Freezing one spin at a time: a lower bound for a 10-site piece of the triangular lattice in the Hubbard model

The sites, with one orbital each, lie on a triangular grid:

       1
 2   3   4   5
   6       7
 8   9  10

The 14 nearest-neighbour bonds are 2–3–4–5, 8–9–10, 1–3, 1–4, 2–6, 3–6, 4–7, 5–7, 6–8, 6–9 and 7–10. The Hamiltonian is H = −t Σ hᵢⱼ + U Σ nᵢ↑nᵢ↓, where hᵢⱼ = Σσ (c†ᵢσ cⱼσ + h.c.) hops along a bond. Here t = 1 and U = 3, so energies are in units of t.

We bound E₀, the lowest energy of this finite lattice model with eight electrons, from below using only 10×10 matrices.

Bounds are rounded outwards (lower ones down, upper ones up), unless marked “about”. Gaps and percentages come from the printed numbers.

The one-electron levels are −3.027, −2.170, −1.631, −0.311, −0.201, 1, 1.265, 1.481, 1.594 and 2, so eight free electrons close a shell below a gap of 0.110. Minimizing the one-body part and the interaction separately gives about −14.28. From above, the best determinant found, with Sᶻ = 1, gives −10.014 and a Lanczos vector of spin 1 over 44,100 determinants gives E₀ ≤ −10.795, a correlation energy of 0.781.

Every multiplet has a state with four electrons of each spin. Write H = H↑ + H↓, where H↑ has the up spins' one-body terms and half of the interaction. The down electrons don't move in H↑ (a Falicov–Kimball model), so its minimum is found by freezing them on four sites, raising those by 1.5, and filling the lowest four levels. H↓ has the same minimum. There are 210 patterns, in 110 symmetry classes, and all were bounded in interval arithmetic in <0.01 s. These are the lowest eight and the highest two. A bond is cut if just one of its ends holds a frozen electron.

frozen on | equivalent patterns | bonds cut | moving electrons there | energy ≥
{3, 5, 8, 10} | 1 | 10 | 0.71 | −5.6988
{4, 5, 8, 10} | 2 | 8 | 0.72 | −5.6890
{1, 2, 7, 8} | 2 | 9 | 0.67 | −5.6262
{1, 2, 7, 9} | 1 | 10 | 0.70 | −5.6186
{1, 5, 8, 10} | 2 | 8 | 0.70 | −5.6113
{1, 2, 4, 6} | 1 | 8 | 0.71 | −5.6064
{1, 2, 5, 6} | 2 | 8 | 0.69 | −5.6058
{1, 2, 6, 7} | 2 | 9 | 0.71 | −5.6056
{1, 3, 4, 10} | 2 | 6 | 1.08 | −5.1063
{1, 2, 3, 10} | 1 | 6 | 1.01 | −5.0782

With {3, 5, 8, 10} frozen, the filled levels are −2.603, −1.883, −1.035 and −0.177, and the next is 0.836. No pattern cuts more than its 10 bonds. Before rounding, the filled levels add up to the table's first energy, so E₀ ≥ 2×(−5.6988) = −11.3976. That closes 83% of the distance from −14.28 to the upper bound and leaves 77% of the correlation energy.

Nothing yet makes the frozen and the moving electrons share one density, as the two spins do at Sᶻ = 0 in any multiplet. Adding Σ wᵢ(nᵢ↑ − nᵢ↓) to H↑ and subtracting it from H↓ leaves H unchanged, and keeps the halves mirror images. A moving electron now pays wᵢ and a frozen one −wᵢ. The table gives mean densities per spin and site for the pattern above, each rounded on its own, and tuned values of w, with w₁ = 0.

equivalent sites | frozen | moving | trial state | w
1, 2 | 0 | 0.61 | 0.41 | 0
3 | 1 | 0.24 | 0.40 | 0.12
4, 6 | 0 | 0.44 | 0.37 | 0.11
5, 8 | 1 | 0.15 | 0.40 | 0.01
7, 9 | 0 | 0.60 | 0.40 | 0.1
10 | 1 | 0.16 | 0.45 | 0.01

lowest patterns now | bonds cut | filled levels' sum ≥ | Σw over the pattern | energy ≥
{4, 5, 6, 10} | 10 | −5.3651 | 0.24 | −5.6051
{3, 5, 6, 10} | 10 | −5.3537 | 0.25 | −5.6037
{3, 5, 8, 10} | 10 | −5.4517 | 0.15 | −5.6017
{3, 7, 8, 10} | 9 | −5.3615 | 0.24 | −5.6015
{2, 3, 7, 8} | 9 | −5.3701 | 0.23 | −5.6001
{1, 2, 4, 6} | 8 | −5.3790 | 0.22 | −5.5990

So E₀ ≥ 2×(−5.6051) = −11.2102, and the gap shrinks by 31%, to 53% of the correlation energy. For other U and electron numbers N the same steps give:

U | N | a lowest pattern at w = 0 | bonds cut | E₀ ≥ | with tuned w | E₀ ≤ (determinant)
−4 | 8 | {1, 2, 7, 9} | 10 | −24.149 | −23.978 | −21.863
0.5 | 8 | {3, 5, 8, 10} | 10 | −13.674 | −13.571 | −13.444
2 | 8 | {3, 5, 8, 10} | 10 | −12.177 | −12.028 | −11.329
4 | 8 | {3, 5, 8, 10} | 10 | −10.757 | −10.552 | −8.854
8 | 8 | {1, 2, 7, 8} | 9 | −9.143 | −8.881 | −6.180
16 | 8 | {1, 2, 7, 8} | 9 | −7.887 | −7.548 | −4.540
3 | 2 | {10} | 2 | −5.994 | −5.811 | −5.672
3 | 4 | {1, 10} | 4 | −10.078 | −9.498 | −9.004
3 | 6 | {1, 2, 5} | 6 | −12.274 | −11.618 | −10.849
3 | 10 | {3, 4, 6, 7, 9} | 10 | −9.552 | −8.693 | −7.072
3 | 12 | {2, 3, 4, 5, 6, 7} | 5 | −4.499 | −3.766 | −2.264
3 | 14 | {1, 3, 4, 6, 7, 9, 10} | 6 | 2.535 | 3.027 | 4.025